Electron capture from hydrogen (n = 3) into F⁸⁺ (n = 17)

An electron in ℝ³ has H = −½Δ − 9/r_A − 1/r_B in atomic units, with A and B fixed R apart. In ξ = (r_A+r_B)/R and η = (r_B−r_A)/R, the level 17tσ of FH⁹⁺ has axial angular momentum m = 0, 2 nodes in ξ and 14 nodes in η, and 18uσ has one more in η (the names are those of the united atom). How close do their energies E come for 60 ≤ R ≤ 90?

Bounds are rounded outwards (lower ones down, upper ones up). Percentages and the tables' bounds on the gap come from the printed numbers.

A's n = 17 parabolic state with n₁ = 2, n₂ = 14 has E ≈ −0.1401 − 1/R − 34/R² − 9248/(9R³), and B's n = 3 state with n₂ = 0 has E ≈ −1/18 − 9/R + 81/R² − 648/R³. To order 1/R these uncertified curves meet at 8/(220/2601) = 94.6, and with all their terms at 75.9. Their combinations have 14 + 0 = 14 or 15 nodes in η.

With E = −2p²/R², 2r_Ar_B(H−E) is the sum of X = −∂(ξ²−1)∂ + p²(ξ²−1) − 10Rξ on ξ > 1 and Y = −∂(1−η²)∂ + p²(1−η²) − 8Rη on |η| < 1. Both levels use X's third eigenvalue α, with Y's 15th or 16th β. Those never coincide, so 17tσ and 18uσ can't cross. As α + β grows with p and vanishes at a level, the level is above a trial energy exactly when α + β > 0 there. On Laguerre and Legendre series, X and Y are diagonal plus a sum of squares. Dropping the squares beyond a cut gives exact floors under α and β, and zeroing the coefficients beyond it gives ceilings.
At R = 75.4 and p = 21.54, 17tσ has α ≤ −626.5 and β ≤ 626.3, so α + β ≤ −0.2, and 18uσ has α ≥ −626.51 and β ≥ 626.74, so α + β ≥ 0.23. In Y, 464.0(1−η²) − 603.2η crests at η = −0.65 with the value 660.0, 33.8 above 17tσ's β ≈ 626.2, so the electron has to tunnel from B to A.

At 75.4, cuts at N Laguerre and L Legendre terms give:
N | L | 17tσ | 18uσ | apart by at least | time
4 | 27 | [−0.326, −0.153] | [−0.314, −0.143] | overlap | 20 ms
5 | 30 | [−0.251, −0.162] | [−0.219, −0.152] | overlap | 20 ms
6 | 33 | [−0.202, −0.163] | [−0.181, −0.158] | overlap | 20 ms
6 | 36 | [−0.1658, −0.1631] | [−0.1645, −0.1623] | overlap | 30 ms
7 | 39 | [−0.16346, −0.16333] | [−0.16318, −0.16307] | 0.00015 | 40 ms
8 | 42 | [−0.163357, −0.163354] | [−0.163103, −0.163100] | 0.000251 | 40 ms

From 60 to 90 the two trade places. The last column has each one's probability (uncertified) of being on B's side of the crest in Y's potential.
R | 17tσ | 18uσ | gap ≤ | on B
60 | [−0.188, −0.187] | [−0.176, −0.175] | 0.013 | 0.62, 0.14
75 | [−0.16380, −0.16379] | [−0.16341, −0.16340] | 0.00040 | 0.85, 0.15
75.2 | [−0.16357, −0.16356] | [−0.16327, −0.16326] | 0.00031 | 0.71, 0.28
75.4 | [−0.1633549, −0.1633548] | [−0.1631011, −0.1631010] | 0.000254 | 0.44, 0.55
75.6 | [−0.16320, −0.16319] | [−0.16290, −0.16289] | 0.00031 | 0.20, 0.80
76 | [−0.16295, −0.16294] | [−0.16241, −0.16240] | 0.00055 | 0.04, 0.95
90 | [−0.158, −0.157] | [−0.147, −0.146] | 0.012 | <0.01, >0.99

A table says nothing between its rows, but the product RE falls as R grows, by the virial theorem. So on a stretch [x, y] the gap is at least (y × 18uσ's floor at y − x × 17tσ's ceiling at x)/y. For instance,
on [84.4, 90], (84.4×0.159 − 90×0.147)/90 ≥ 0.00210;
on [81, 84.4], (81×0.1605 − 84.4×0.1526)/84.4 ≥ 0.00143;
on [79, 81], (79×0.1614 − 81×0.1564)/81 ≥ 0.00101;
on [75.447, 75.517], (75.447×0.16331 − 75.517×0.16299)/75.517 ≥ 0.000168;
on [75.382, 75.447], (75.382×0.16337 − 75.447×0.16306)/75.447 ≥ 0.000169;
on [75.315, 75.382], (75.315×0.16343 − 75.382×0.16312)/75.382 ≥ 0.000164;
on [65.4, 69.3], (65.4×0.1782 − 69.3×0.1671)/69.3 ≥ 0.00107;
on [60, 65.4], (60×0.1876 − 65.4×0.1704)/65.4 ≥ 0.00171.
25 stretches prove a gap of at least 0.000150, 42 stretches (1.3 s) prove 0.000230, and 88 stretches (3.0 s) prove 0.000250. So the least gap is in [0.000250, 0.000254], which fixes it to 1.6%; its top end is 0.46% of hydrogen's n = 3 binding energy.

The slopes of the two series differ by 8/R² − 230/R³ − 1139/R⁴ = 0.000835 at R = 75.4. With that, Landau–Zener theory (no bound) gives even odds of capture in one passage at the radial speed π(0.000254)²/(2 ln 2 × 0.000835) = 0.00018.